Stability against breakup of charges (+1, +2, −1, −2) of masses (1.5, 1, 1, 1)

Four point charges move in continuous three-dimensional space, with H = Σ pᵢ²/2mᵢ + Σᵢ<ⱼ qᵢqⱼ/rᵢⱼ and ħ = 1. Particles 1 to 4 have charges +1, +2, −1, −2 and masses 1.5, 1, 1, 1. E is the bottom of the spectrum, at zero total momentum. Labels such as 13 name groups of particles. Is there a bound state, and by how much?

All bounds are rounded outwards (lower ones down, upper ones up). Percentages come from the printed numbers and, except the first trial function's, are rounded down.

By the HVZ theorem the continuum starts at the lowest breakup into two fragments. A trial energy proves binding only against lower bounds on those. A fragment with no attraction counts as 0, and a pair with attraction −g/r and ν = 1/mᵢ + 1/mⱼ has −g²/(2ν). Triples are bounded below by a verified local energy (Barta) or by their pairs. Upper bounds come from Gaussians or from their own breakups. Rounded outwards:
13: g = 1, ν = 5/3, energy −0.3
14: g = 2, ν = 5/3, energy −1.2
23: g = 2, ν = 2, energy −1
24: g = 4, ν = 2, energy −4
123: [−1.00154, −1.00000], not shown to be below its pair 23
124: [−4.01816, −4.00000], not shown to be below its pair 24
134: [−1.20162, −1.20000], not shown to be below its pair 14
234: [−4.00736, −4.00000], not shown to be below its pair 24

The breakups are:
fragments | their charges | energy
13 + 24 | 0, 0 | −4.3
234 + 1 | −1, +1 | [−4.00736, −4.00000]
124 + 3 | +1, −1 | [−4.01816, −4.00000]
14 + 23 | −1, +1 | −2.2
134 + 2 | −2, +2 | [−1.20162, −1.20000]
123 + 4 | +2, −2 | [−1.00154, −1.00000]
12 + 34 | +3, −3 | 0
The lowest is 13 + 24.

A first trial function is exp(−Σ aᵢⱼrᵢⱼ²), with a₁₃ = 0.10, a₁₄ = 0.0027, a₂₃ = 0.0019, a₂₄ = 1.1 and the rest zero. Its kinetic energy is (3/2)Σaν ≈ (3/2)(0.10 × 5/3 + 0.0027 × 5/3 + 0.0019 × 2 + 1.1 × 2) ≈ 3.56. Each ⟨1/r⟩ is √(8/(πΩ)), where Ω is the pair's resistance in a network of conductances aᵢⱼ: Ω₁₂ = 219.4, Ω₁₃ = 9.890, Ω₁₄ = 219.2, Ω₂₃ = 221.1, Ω₂₄ = 0.9082, Ω₃₄ = 221.0. The potential energy is 2 × 0.1077 − 0.5074 − 2 × 0.1078 − 2 × 0.1073 − 4 × 1.674 + 2 × 0.1073 ≈ −7.20. The total, about −3.64, is 15% short of −4.30000.

Sums of such Gaussians, with every aᵢⱼ locally optimized as a random search adds terms, under a growing cap on their widths, give in ball arithmetic the upper bounds U. Margins are relative, and rounded down.
Gaussians | U | margin below −4.30000 | seconds
1 | −3.647 | −15.2% | 0.06
3 | −4.228 | −1.68% | 0.2
8 | −4.290 | −0.233% | 0.8
20 | −4.29935 | −0.0152% | 1.9
60 | −4.29985 | −0.00349% | 3.6
200 | −4.29980 | −0.00466% | 12

The best U stays 1.5×10⁻⁴ above the fragments' upper bound, with ⟨r₂₃⟩ = 240 in the last trial state. So no binding is found, though these bounds don't exclude it. A separate splitting of H into triples gives E ≥ −4.368, so the binding energy is at most 0.0680.